(A + E)⊗e pseudo-Jahn–Teller model: fifth level of a sector

A level |s⟩ (σz = −1) and two degenerate levels |i⟩ (σz = +1) are mixed by two degenerate vibrations aᵢ. Their number of quanta, N = Σaᵢ†aᵢ, has no cut-off, and in units of one quantum
H = N + 0.25σz + 0.4Σᵢ(|s⟩⟨i| + |i⟩⟨s|)(aᵢ + aᵢ†).
Enclose the fifth-lowest eigenvalue E among the states that H connects to |s⟩ with no quanta.

Bounds are rounded outwards (lower ones down, upper ones up). Gaps come from the printed numbers.

Rotations and reflections leave one state for each N: (Σaᵢ†²)ʲ on the starting state for N = 2j, and Σaᵢ†|i⟩⟨s| on that for N = 2j+1. Raising an |s⟩ state gives Σaᵢaᵢ† = N + 2 as the squared norm, and lowering it gives N. In this chain d(n) = ⟨n|H|n⟩ and β(n) = ⟨n−1|H|n⟩², counting sites from 0.
d(2j) = 2j − 0.25, β(2j) = 0.16(2j).
d(2j+1) = (2j+1) + 0.25 = 2j + 1.25, β(2j+1) = 0.16(2j+2).
Thus d = −0.25, 1.25, 1.75, 3.25, 3.75, 5.25, 5.75, 7.25, … and β = 0, 0.32, 0.32, 0.64, 0.64, 0.96, 0.96, 1.28, ….

For any weight q > 0, a link can lower the energy by at most qψ(n)² + (β/q)ψ(n−1)², by a completed square. So H ≥ diag R, with R(n) = d(n) − q(n) − β(n+1)/q(n+1) and q(0) = 0. For the tail, q(2j) = 0.16(2j) and q(2j+1) = 0.25(2j+2) give
R(2j) = 2j − 0.25 − 0.16(2j) − 0.64 = 1.68j − 0.89,
R(2j+1) = 2j + 1.25 − 0.25(2j+2) − 1 = 1.5j − 0.25.
Beyond site 9, R(n) ≥ R(11) = 7.25 ≥ x = 3.931, so there the pivots of H − x, eliminated inwards by p(n) = d(n) − x − β(n+1)/p(n+1), are at least q(n). From q(10) = 1.6, rounding down:
p(9): 5.319 − 1.6/1.6 → 4.319
p(8): 3.819 − 1.6/4.319 → 3.448
p(7): 3.319 − 1.28/3.448 → 2.947
p(6): 1.819 − 1.28/2.947 → 1.384
p(5): 1.319 − 0.96/1.384 → 0.625
p(4): −0.181 − 0.96/0.625 → −1.717
p(3): −0.681 + 0.64/1.717 → −0.309
p(2): −2.181 + 0.64/0.309 → −0.11
p(1): −2.681 + 0.32/0.11 → 0.228
p(0): −4.181 − 0.32/0.228 → −5.585
With four negative pivots, Sylvester's law of inertia allows at most four levels below x, so E ≥ 3.931.

Cutting the chain after site 9 can only raise each level (Ritz). At x = 3.933, rounding up:
p(9): 5.317 → 5.317
p(8): 3.817 − 1.6/5.317 → 3.517
p(7): 3.317 − 1.28/3.517 → 2.954
p(6): 1.817 − 1.28/2.954 → 1.384
p(5): 1.317 − 0.96/1.384 → 0.624
p(4): −0.183 − 0.96/0.624 → −1.721
p(3): −0.683 + 0.64/1.721 → −0.311
p(2): −2.183 + 0.64/0.311 → −0.125
p(1): −2.683 + 0.32/0.125 → −0.123
p(0): −4.183 + 0.32/0.123 → −1.581
Five are negative, so E < 3.933.

Likewise, with more digits and enough sites to converge, for levels 1 to 6:
level | uncoupled | lower | upper
1 | −0.25 | −0.4567 | −0.4566
2 | 1.25 | 0.9166 | 0.9167
3 | 1.75 | 1.8426 | 1.8427
4 | 3.25 | 2.7842 | 2.7843
5 | 3.75 | 3.9324 | 3.9325
6 | 5.25 | 4.7363 | 4.7364
Levels 5 and 6 stay at least 0.803 apart.

Levels 4 to 6 have the mean spacing D ≈ 0.976. Each row is a separate certificate, whose pivots keep more digits than the worked ones.
last site kept | lower (pivots) | upper (chain cut there) | gap/D | time
4 | 2.75 (tail) | 4.44 | 1.7 | 3 ms
5 | 3.83 | 4.09 | 0.27 | 3 ms
7 | 3.917 | 3.939 | 0.023 | 4 ms
8 | 3.9318 | 3.9331 | 0.0013 | 4 ms
10 | 3.9324951 | 3.9324992 | 4.2e-6 | 4 ms
12 | 3.9324975945 | 3.9324975997 | 5.3e-9 | 4 ms
(tail): set by the least R further out.

The uncertified eigenvector's largest weights are 45% on site 3, 24% on site 5 and 12% on site 6, with ⟨N⟩ ≈ 3.95 and ⟨σz⟩ ≈ 0.424.